A one-dimensional cluster ABC with contact forces

The real line holds one particle A of mass 1, one particle B of mass 2 and one particle C of mass 2. H = Σpᵢ²/2mᵢ + Σgᵢⱼδ(xᵢ − xⱼ) over three pairs (ħ = 1), where g(AB) = −2, g(AC) = 1 and g(BC) = −2. Is ABC stable, and where is the bottom E of its spectrum?

Decimal bounds, including those on the margin of stability, are rounded outwards (lower ones down, upper ones up). Percentages come from the printed bounds.

A pair of reduced mass μ has the cusp exp(−κ|x|), with κ = −μg: κ(AB) = 2 × 2/3 = 4/3, κ(AC) = −1 × 2/3 = −2/3 and κ(BC) = 2 × 1 = 2. So AB is bound at −½ × 4/3 × 2 = −4/3 and BC is bound at −½ × 2 × 2 = −2.

Hall–Post: the internal kinetic energy is the sum of the pairs' relative ones with weights (mᵢ + mⱼ)/5, and each weight divides that pair's energy. Dropping the AC repulsion leaves E ≥ −(4/3)/(3/5) − 2/(4/5) = −85/18 ≥ −4.7223.

Barta: E is at least the least Hψ/ψ of any positive ψ. The product ψ of the three cusps cancels every δ, and decays in each gap at the rate a = Σκ of the pairs spanning it. With vᵢ = −∂ᵢ ln ψ/mᵢ, the three orderings up to reflection have
ordering | a | v | Hψ/ψ = −Σ½mv² | probability
ABC | 2/3, 4/3 | −2/3, −1/3, 2/3 | −2/9 − 1/9 − 4/9 = −7/9 | 5/8
ACB | 2/3, 10/3 | −2/3, −4/3, 5/3 | −2/9 − 16/9 − 25/9 = −43/9 | 1/4
BAC | 10/3, 4/3 | −5/3, 2, 2/3 | −25/9 − 2 − 4/9 = −47/9 | 1/8
The least value, in BAC, proves E ≥ −47/9 ≥ −5.2223. The probabilities go as 1/Πa, and averaging gives E ≤ −7/3 ≤ −2.3333.

The v need not be a gradient. Squaring ∂ᵢ + mᵢvᵢ proves E ≥ −max Σ½mv² whenever the separation speeds of two neighbours, before and after their exchange, add up to at least −2g: 4 for AB, −2 for AC and 4 for BC. The optimum rounds to this, with v reversed and negated in mirror images.
ordering | v | Σ½mv²
ABC | −1.57, −0.43, 1.22 | 2.90575
ACB | −0.44, −1.06, 1.29 | 2.8845
BAC | −1.16, 1.7, 0.32 | 2.893
In ABC, for instance, AB has 1.14 + 2.86 = 4 with BAC and BC has 1.65 + 2.35 = 4 with ACB. Hence E ≥ −2.90575.

For an upper bound, let the rate in a gap depend freely on the two groups that it separates: a = 1 for A–BC, 3 for B–AC and 1.8 for C–AB.
ordering | probability, rounded to sum to 1 | v | Σ½mv² | contacts Σga
ABC | 0.5172 | −1, −0.4, 0.9 | 1.470 | −2 − 3.6 = −5.6
ACB | 0.3104 | −1, −1, 1.5 | 3.750 | 1 − 6 = −5
BAC | 0.1724 | −1.5, 1.2, 0.9 | 3.780 | −6 + 1.8 = −4.2
The unrounded entries give E ≤ −2.5965, and sums of 3, 8 and 24 such functions give −2.6386, −2.6759 and −2.6845 (0.34 s).

Against E ≤ −2.6845, relative gaps are 76% for Hall–Post, 95% for Barta and 7.8% for the unrounded v, whose bound is −2.8948 (4 ms). Dropping the AC repulsion lowers that to −3.480. Uncertified, the optimum's multipliers (and the trial state) give probability 0.382 (0.472) to ABC, 0.360 (0.337) to ACB and 0.258 (0.191) to BAC, while ⟨δ⟩ is 1.20 (1.10) for AB, 0.32 (0.56) for AC and 1.86 (1.87) for BC.

Thresholds are −2 for A + BC, −4/3 for C + AB and 0 for B + AC. So ABC is stable, by at least 0.6845 and at most 0.8948, against A + BC.